The three lowest ¹S levels of He, with the repulsion screened at κ = 4

Two electrons move in continuous space around a fixed nucleus of charge 2. In atomic units,
H = p₁²/2 + p₂²/2 − 2/r₁ − 2/r₂ + exp(−4r₁₂)/r₁₂.
The ¹S sector has L = 0, even parity and symmetry in the positions of 1 and 2. Its continuum starts at E∞ = −2, the 1s energy of He⁺. Enclose its lowest levels E₁ ≤ E₂ ≤ E₃, relative to the binding energies Bₖ = E∞ − Eₖ, taking the bound on E₄ from a homotopy.

Bounds and the final ranges are rounded outwards (lower ends down, upper ends up), but Ritz values along the path to the nearest. Gaps, shortfalls and margins come from the printed numbers, unless stated otherwise.

The start. Dropping exp(−4r₁₂)/r₁₂ leaves the hydrogenic H(0), whose lowest ¹S levels are at least −4.0000 (1s²), −2.5000 (1s2s), −2.2223 (1s3s), −2.1250 (1s4s), −2.0800 (1s5s), −2.0556 (1s6s) and −2.0409 (1s7s).

The homotopy. H(t) = H(0) + t × exp(−4r₁₂)/r₁₂ increases with t, so a lower bound on a level holds for all later t. Each step picks a t at which level j is still under the known bound ρ on level j + 1, and bounds level j by Temple's inequality, Eⱼ ≥ ⟨H⟩ − σ²/(ρ − ⟨H⟩), for a function of 95 terms with variance σ². It starts from H(0)'s level 7, and rounds each bound down:
t | known | ⟨H(t)⟩ | σ² | new
1 | E₇ ≥ −2.0409 | −2.05004 | 4.78e-5 | E₆ ≥ −2.0553
1 | E₆ ≥ −2.0553 | −2.07020 | 1.33e-4 | E₅ ≥ −2.0792
1 | E₅ ≥ −2.0792 | −2.10724 | 4.35e-4 | E₄ ≥ −2.1228
So the index falls from 7 to 4, and that level's Ritz value at t = 1 is −2.1220.

The lowest Ritz values along the path, in the homotopy's space of 95 terms:
t | E₁ | E₂ | E₃ | E₄ | E₅
0 | −4.0000 | −2.5000 | −2.2222 | −2.1250 | −2.0800
0.25 | −3.9621 | −2.4933 | −2.2203 | −2.1242 | −2.0796
0.5 | −3.9262 | −2.4869 | −2.2185 | −2.1234 | −2.0792
0.75 | −3.8923 | −2.4810 | −2.2167 | −2.1227 | −2.0788
1 | −3.8603 | −2.4753 | −2.2151 | −2.1220 | −2.0785

Temple and Lehmann. Take the bound on E₄ as ρ = −2.1228. No level lies between E₃ and ρ, so (H − E₃)(H + 2.1228) ≥ 0. Any ψ with ⟨H⟩ < −2.1228 and variance σ² then gives E₃ ≥ ⟨H⟩ − σ²/(−2.1228 − ⟨H⟩). Temple's bound uses the third Rayleigh–Ritz function, and Lehmann's the function that maximizes the right-hand side, among
ψ = P(Ω) exp(−2r₁ − 0.56r₂) + P(Ω − 2) exp(−3r₁ − 3r₂) + (1 ↔ 2),
where each P(n) is any polynomial of degree n in r₁, r₂, r₁₂ (absent for n < 0). The table gives the Ritz upper bound, that function's variance, the two lower bounds, and the gap from Lehmann to Ritz.
Ω | terms | Ritz | σ² | Temple | Lehmann | gap/B₃ | seconds
1 | 4 | −0.47 | 4.48 | – | – | – | 0.02
2 | 11 | −2.209 | 0.0151 | −2.39 | −2.269 | 0.28 | 0.05
3 | 23 | −2.214 | 0.00497 | −2.269 | −2.230 | 0.074 | 0.1
4 | 42 | −2.2150 | 0.00104 | −2.227 | −2.2169 | 0.0088 | 0.2
5 | 69 | −2.21507 | 2.65e-4 | −2.2180 | −2.21575 | 0.0032 | 0.6
6 | 106 | −2.215078 | 7.97e-5 | −2.21595 | −2.21534 | 0.0012 | 1
7 | 154 | −2.215079 | 2.17e-5 | −2.21532 | −2.215164 | 4.0e-4 | 2
Up to Ω = 1 the Ritz value exceeds −2.1228, so no lower bound is given. Interval arithmetic certifies −2.215164 ≤ E₃ ≤ −2.215079, and the upper bound gives the scale B₃ ≈ 0.2151.

A certificate of 10 terms:
ψ = (1 − 1.48r₂ + 0.743r₂² − 0.232r₂³ + 0.0273r₂⁴) exp(−2r₁ − 0.56r₂) + (−0.236 − 0.547r₂ + 0.374r₁₂ + 0.577r₂r₁₂ − 0.28r₁₂²) exp(−3r₁ − 3r₂) + (1 ↔ 2)
has ⟨H⟩ ≈ −2.15955 and σ² ≈ 0.00213. Subtracting 0.00213/0.03675 gives E₃ ≥ −2.2176, which is 0.012 B₃ short of the upper bound. Refitting without each term in turn, with unrounded coefficients, multiplies the shortfall by 1.2, 1.3, 1.7, 2.7, 4.0, 1.1, 1.1, 1.1, 1.1, 1.1.

Uncertified moments of three trial functions for E₃, where a cusp is the mean logarithmic slope of ψ at contact:
function | Ritz, Ω = 3 | Lehmann, Ω = 3 | Ritz, Ω = 7
⟨r₁⟩ = ⟨r₂⟩ | 3.867 | 5.002 | 3.860
⟨r₁₂⟩ | 7.029 | 9.283 | 7.014
⟨1/r₁₂⟩ | 0.2006 | 0.1248 | 0.2026
cusp in r₁ (Kato's value: −2) | −2.000 | −2.001 | −2.000
cusp in r₁₂ (Kato's value: 0.5) | 0.212 | 0.297 | 0.484

Level 2. The lower bound on E₃, rounded down, now serves as ρ = −2.216, with
ψ = P(Ω) exp(−2r₁ − 1.4r₂) + P(Ω − 2) exp(−3r₁ − 3r₂) + (1 ↔ 2).
Ω | terms | Ritz | σ² | Temple | Lehmann | gap/B₂ | seconds
1 | 4 | −2.329 | 0.692 | −8.5 | −4.0 | 3.5 | 0.02
2 | 11 | −2.468 | 0.0765 | −2.78 | −2.559 | 0.19 | 0.05
3 | 23 | −2.4748 | 0.0133 | −2.527 | −2.494 | 0.040 | 0.1
4 | 42 | −2.4753 | 0.00235 | −2.4844 | −2.4791 | 0.0080 | 0.2
5 | 69 | −2.47534 | 4.03e-4 | −2.4769 | −2.47600 | 0.0014 | 0.6
6 | 106 | −2.47534 | 6.53e-5 | −2.47560 | −2.47545 | 2.3e-4 | 1
7 | 154 | −2.475343 | 1.23e-5 | −2.475391 | −2.475363 | 4.2e-5 | 3
At Ω = 2, by the unrounded values, Lehmann gives up about 0.0047 in ⟨H⟩ to cut σ² from 0.0765 to 0.0234. So −2.475363 ≤ E₂ ≤ −2.475343, and the upper bound gives the scale B₂ ≈ 0.4753.

A certificate of 9 terms:
ψ = (r₂ + 0.49r₁₂ − 1.1r₂² − 0.54r₁r₁₂ + 0.16r₁r₂r₁₂ − 0.057r₂⁴) exp(−2r₁ − 1.4r₂) + (1.1 + 1.4r₂ − 0.5r₁₂²) exp(−3r₁ − 3r₂) + (1 ↔ 2)
has ⟨H⟩ ≈ −2.4742 and σ² ≈ 0.00934. Subtracting 0.00934/0.2582 gives E₂ ≥ −2.511, which is 0.075 B₂ short of the upper bound. Refitted without each term in turn, the shortfall grows by factors of 3.7, 3.7, 3.6, 2.5, 2.0, 2.3, 7.2, 2.4, 2.0. With so few terms the bound is still weaker than H(0)'s −2.5000.

What mattered for E₂. With the space at Ω = 6 restricted in one way at a time, the unrounded bounds lie this far from the unrounded Ritz value at Ω = 7, in units of B₂:
restriction | terms | Ritz above | Lehmann below
full space | 106 | 6.3e-7 | 2.2e-4
without exp(−3r₁ − 3r₂) | 84 | 2.2e-5 | 0.0032
no r₁₂ in P | 37 | 0.0017 | 0.030
even powers of r₁₂ in P | 64 | 5.9e-4 | 0.029
P linear in r₁₂ | 64 | 2.2e-4 | 0.021
P quadratic in r₁₂ | 83 | 3.8e-5 | 0.0084

Level 1. The lower bound on E₂, rounded down, now serves as ρ = −2.48, with
ψ = P(Ω) exp(−2r₁ − 2r₂) + P(Ω − 2) exp(−4.4r₁ − 4.4r₂) + (1 ↔ 2).
Ω | terms | Ritz | σ² | Temple | Lehmann | gap/B₁ | seconds
0 | 1 | −3.84 | 0.445 | −4.17 | −4.17 | 0.18 | 0.01
1 | 3 | −3.857 | 0.175 | −3.99 | −3.921 | 0.034 | 0.02
2 | 8 | −3.859 | 0.0759 | −3.915 | −3.881 | 0.012 | 0.05
3 | 16 | −3.8601 | 0.0227 | −3.877 | −3.8666 | 0.0035 | 0.09
5 | 47 | −3.860307 | 8.69e-4 | −3.86094 | −3.86055 | 1.3e-4 | 0.3
7 | 104 | −3.8603127 | 1.88e-5 | −3.860327 | −3.8603181 | 2.9e-6 | 1
So −3.8603181 ≤ E₁ ≤ −3.8603127, and the upper bound gives the scale B₁ ≈ 1.860.

A certificate of 8 terms:
ψ = (1 + 0.069r₂ + 0.47r₁₂ − 0.45r₁₂² + 0.23r₁₂³ − 0.06r₁₂⁴ + 0.0057r₁₂⁵) exp(−2r₁ − 2r₂) + (−0.35r₁r₂) exp(−4.4r₁ − 4.4r₂) + (1 ↔ 2)
has ⟨H⟩ ≈ −3.85763 and σ² ≈ 0.0102. Subtracting 0.0102/1.37763 gives E₁ ≥ −3.8651, which is 0.0026 B₁ short of the upper bound. Refitted without each term in turn, the shortfall grows by factors of 240, 1.4, 35, 6.5, 2.8, 1.8, 1.4, 1.3.

Where the slack in E₁ is. By quadrature, each range of the larger distance holds these shares of the Ritz function's probability and variance:
max(r₁, r₂) | probability at Ω = 5 | σ² at Ω = 2 | σ² at Ω = 5
below 0.2 | 0.1% | 12.7% | 1.2%
0.2 to 0.5 | 8.3% | 54.9% | 13.8%
0.5 to 1 | 44.8% | 28.1% | 74.2%
1 to 3 | 46.6% | 4.3% | 10.3%
above 3 | 0.2% | < 0.1% | 0.5%

What the starting level buys:
start at t = 0 | steps in t | E₄ ≥ | margin over E₃'s upper bound, in B₃
E₄ ≥ −2.125 | none | −2.125 | 0.42
E₅ ≥ −2.08 | 1 | −2.1231 | 0.43
E₆ ≥ −2.0556 | 1, 1 | −2.1229 | 0.43
E₇ ≥ −2.0409 | 1, 1, 1 | −2.1228 | 0.43

What follows. One unit of energy is about 27.211 eV, and the approximate values come from the lower ends. The last 2 columns show how far each lower bound falls short of the best upper one, divided by that level's scale.
k | Bₖ | ≈ Bₖ in eV | H(0) | Lehmann
1 | 1.8603127 to 1.8603181 | 50.6 | 0.075 | 2.9e-6
2 | 0.475343 to 0.475363 | 12.9 | 0.052 | 4.2e-5
3 | 0.215079 to 0.215164 | 5.85 | 0.034 | 4.0e-4
The fourth ¹S level is bound by at most 0.13.